Umbrella motion of 2-amino-1,3,5-triazine

Let x measure the pyramidal distortion at the N of NH₂ in 2-amino-1,3,5-triazine (SMILES Nc1ncncn1), as mass-weighted distance from planarity along a relaxed path, in units of 0.61 √u Å. In cm⁻¹, on the whole line,

H = −45.3 d²/dx² + V, V = −110.7x² + 607.5x⁴.

V was fitted to MP2/def2-TZVP energies for |x| ≤ 1.0 (rms error 1 cm⁻¹); the rounded numbers define H. Bound the lowest even and odd levels, E₀ and E₁, and their difference δ. All claims are about this model, not about experiment.

Bounds, including derived ones and any figure marked "at most", are rounded outwards (lower ones down, upper ones up). Widths, ratios and the percentage come from the printed numbers.

V has minima of −5.0 at x = ±0.302, with harmonic quantum 200.3. A tangent to V as a function of x² is an oscillator that lies under it:

V ≈ −37.97 + 193.05x² + 607.5(x² − 0.25)².

Dropping the last term gives E₀ ≥ 55.5, from −37.97 + √(45.3·193.05). That falls short of the best upper bound below by 40% of the zero-point energy, 101.5. The tangent at x² = 0.47 gives E₁ ≥ 299.0, from −134.20 + 3√(45.3·460.35).

Bazley and Fox keep part of what was dropped: R² ≥ RPR for any projector P. For that take

V = −3796.875 + 2926.8x² + 607.5(x² − 2.5)².

Its oscillator has states |n⟩ at −3796.875 + 364.121(2n + 1), and R = x² − 2.5 has ⟨n|R|n⟩ = 0.06220(2n + 1) − 2.5 and ⟨n + 2|R|n⟩ = 0.06220√((n + 1)(n + 2)). The rest of V is 607.5R². With P on the first N states of a given parity, only finitely many levels move. For N = 1, R|0⟩ = −2.438|0⟩ + 0.08797|2⟩, so the even block is

[177.5, −130.3; −130.3, −1971.6],

with lowest eigenvalue at least −1980; the first unmoved even level is −519.8. The smaller of the two bounds E₀, and is still below the tangent bound. Upper ends in the table are Ritz values in the same N + 1 states.

N | E₀ | E₁ | δ | width/final δ | time
1 | [−1980, 111] | [−1260, 398] | [−1371, 2378] | 14 | 8 ms
2 | [−549, 98] | [129, 369] | [31, 918] | 3.3 | 10 ms
3 | [96.41, 96.54] | [365.47, 365.75] | [268.93, 269.34] | 0.0015 | 9 ms
4 | [96.464, 96.510] | [365.58, 365.73] | [269.07, 269.27] | 0.00074 | 9 ms
5 | [96.5058, 96.5089] | [365.7181, 365.7220] | [269.2092, 269.2162] | 2.6×10⁻⁵ | 9 ms
6 | [96.508713, 96.508727] | [365.72153, 365.72172] | [269.21280, 269.21301] | 7.8×10⁻⁷ | 10 ms
7 | [96.508715, 96.508727] | [365.721683, 365.721708] | [269.21295, 269.21300] | 1.9×10⁻⁷ | 10 ms

The two brackets separate at N = 2. At N = 3 the lower bound on E₀ is off by at most 0.099 and the upper one by at most 0.032. The last row also gives E₂ in [743.47742, 743.47820] and E₃ in [1179.7172, 1179.7192]. Since E₀ > V(0) = 0, proved by the tangent and from N = 3 on, the ground state of 2-amino-1,3,5-triazine has its density's maximum at planarity, despite the barrier of 5 cm⁻¹.

With the same V and other masses, and R chosen afresh for each:

change | kinetic coefficient | N | E₀ | δ | lower end/269.21295
D for H on the N of NH₂ | 26.3 | 7 | [64.5945, 64.5946] | [183.73, 183.74] | 0.682
T for H on the N of NH₂ | 19.5 | 7 | [51.5631, 51.5632] | [148.63, 148.64] | 0.552

Gaps and ratios use the printed bounds unless stated. Intermediate decimals and uncertified values are each rounded from full precision. The final bounds are the row N = 7, and the worked block is the row N = 1.